Second-order bounds on the C4–C5 spin correlation in 1H-1,2,3-triazole

1H-1,2,3-Triazole, C₂H₃N₃, is the planar ring NH–N–N–CH–CH, numbered 1 to 5 in that order. The ring atoms lie on a circle in the yz plane, with z pointing from its centre to N1 and numbers increasing from +z towards +y, and outside bonds are radial. It has N1–N2 = 1.34, N2–N3 = 1.29, N3–C4 = 1.36, C4–C5 = 1.38, C5–N1 = 1.35, N–H = 1.01 and C–H = 1.09 Å. Ĥ is the Coulomb Hamiltonian of 6 π electrons (30 more are frozen) in 5 orbitals: π₁² π₂² π₃² of Hartree–Fock (RHF) in cc-pVDZ, and the 2 virtual π combinations closest to the STO-3G space. Its rounded integrals define a finite-basis problem, not the continuum one. Energies are in Eh, with totals counted from E(RHF) = −240.786 Eh. The Fock levels are π₁ −0.641 (38% on N1), π₂ −0.422 (41% on N3), π₃ −0.357 (36% on C4), π₄ 0.228 (37% on N2) and π₅ 0.318 (45% on C4). Percentages are uncertified weights of orbitals on atoms and, below, of vectors in excitations i → a of the RHF determinant (only the largest are listed).

ψ is the lowest of 50 ¹A′ states (in Cs), and A is the C4–C5 spin correlation, the scalar product of the π spins on the two atoms. Operators are projected on these states. Atomic orbitals are the valence STO-3G functions, projected on the active orbitals and Löwdin-orthogonalized. Enclose ⟨A⟩ in ψ with a width quadratic in the error of the trial states φ: the normalized Møller–Plesset wavefunctions through a given order. A sharp floor under the second level may be used. Bounds are rounded outwards. Widths are taken from the printed bounds; other table entries, intermediate steps and diagnostics use unrounded values.

As exceptions, shares of the width and ratios quoted in the text come from the printed numbers. The bound s on the sine of φ's angle to ψ is rounded up.

On the ¹A′ states, verified factorizations give A₋ = −0.75 ≤ A ≤ A₊ = 0.25. The second ¹A′ level (35% π₃ → π₄), rounded down, is β = 0.249. A verified Cholesky factorization of Ĥ − β plus a rank-one term proves that only ψ lies below it (this step needs the whole matrix, and is not timed below). Let E and a be the means in φ, r = (Ĥ − E)φ, σ = ‖r‖ and f = (A − a)φ. By Temple and Eckart, the sine of φ's angle to ψ is at most s = σ/√(σ² + (β − E)²).

For x ⊥ φ, subtracting [Ĥ, |x⟩⟨φ| − |φ⟩⟨x|] from A leaves ⟨A⟩ unchanged since ψ is an eigenstate (the hypervirial theorem). In φ, the mean becomes a′ = a − 2⟨r, x⟩ and the spread ρ = ‖f − Kx‖, where K is Ĥ − E projected off φ. Splitting ψ along and across φ then puts ⟨A⟩ between a′ ∓ 2sρ + s²(A∓ − a′ ∓ 2σ‖x‖), and solving Kx ≈ f removes the term linear in s.

Order 4 has E = −0.0565 and σ = 0.009504, so s = 0.009504/√(0.009504² + 0.3055²) ≈ 0.0311. It has a = −0.29218, ‖f‖ = 0.3842 and ⟨r, f⟩ = 0.00138. On f, K has mean 0.60526 and root mean square 0.66591, so the best multiple is x = (0.60526/0.66591²) f = 1.36 f, with ρ = 0.3842×√(1 − (0.60526/0.66591)²) ≈ 0.160. With x minimizing ρ among m vectors f, Kf, …:
m | ms | ρ | ‖x‖ | a′ | 2sρ | lower | upper
0 | – | 0.384 | 0 | −0.29218 | 0.0239 | −0.317 | −0.267
1 | 0.9 | 0.160 | 0.524 | −0.29595 | 0.00996 | −0.307 | −0.285
2 | 2 | 0.0750 | 0.746 | −0.29664 | 0.00467 | −0.302 | −0.291
4 | 4 | 0.0150 | 0.859 | −0.29660 | 0.000936 | −0.2980 | −0.2951
8 | 6 | 0.000546 | 0.868 | −0.29657 | 3.39×10⁻⁵ | −0.2971 | −0.2959
16 | 9 | 3.00×10⁻⁷ | 0.868 | −0.29657 | 1.86×10⁻⁸ | −0.29703 | −0.29602

At m = 8 the bounds are −0.29657 − 3.39×10⁻⁵ − 0.000967×(0.453 + 0.016) and −0.29657 + 3.39×10⁻⁵ + 0.000967×(0.547 + 0.016). The two terms in ρ are then 5.7% of the width, against 96% at m = 0. The last x is 22% π₂ → π₅, 22% π₃ → π₄ and 11% π₃² → π₅², and its largest contributions to a′ − a are −0.0012 (π₃² → π₄ π₅), −0.00059 (π₁ π₃ → π₅²) and −0.00043 (π₃ → π₄).

Diagonalization gives −0.2965851, from which these errors are counted. Each row uses the first m within 15% of its best width, and the last column divides its width by 0.0827, the distance from RHF's −0.2139 to the uncertified true −0.2966 (A₋ or A₊ marks a bound no better than that):
φ | dimension | σ | s | error of a | of the last a′ | width at m = 0 | m used | lower | upper | relative width
RHF | 1 | 0.222 | 0.666 | 0.083 | −0.0069 | 1.0 | 4 | −0.71 | 0.15 | 10
order 1 | 28 | 0.0898 | 0.291 | 0.040 | −0.00013 | 0.53 | 8 | −0.35 | −0.23 | 1.5
order 2 | 50 | 0.0412 | 0.135 | 0.020 | 0.00010 | 0.23 | 8 | −0.307 | −0.285 | 0.27
order 3 | 50 | 0.0196 | 0.0643 | 0.0094 | 4.2×10⁻⁵ | 0.11 | 8 | −0.2987 | −0.2940 | 0.057
order 4 | 50 | 0.00950 | 0.0311 | 0.0044 | 1.2×10⁻⁵ | 0.050 | 8 | −0.2971 | −0.2959 | 0.015
order 6 | 50 | 0.00225 | 0.00738 | 0.00084 | 6.3×10⁻⁷ | 0.012 | 16 | −0.296610 | −0.296554 | 0.00068
order 8 | 50 | 0.000519 | 0.00170 | 0.00012 | 1.2×10⁻⁸ | 0.0027 | 16 | −0.2965865 | −0.2965835 | 3.6×10⁻⁵

From order 1 to order 8, s falls 170-fold, the plain width 200-fold and the corrected one 40000-fold. The RHF value, −0.21385599, is first excluded by order 1, and order 8 proves that correlation in this space lowers ⟨A⟩ by 0.0827275 to 0.0827306. ⟨A⟩ is negative, as order 1 is the first to prove. Since separable states of two orbitals cannot go below −1/4, these two are entangled.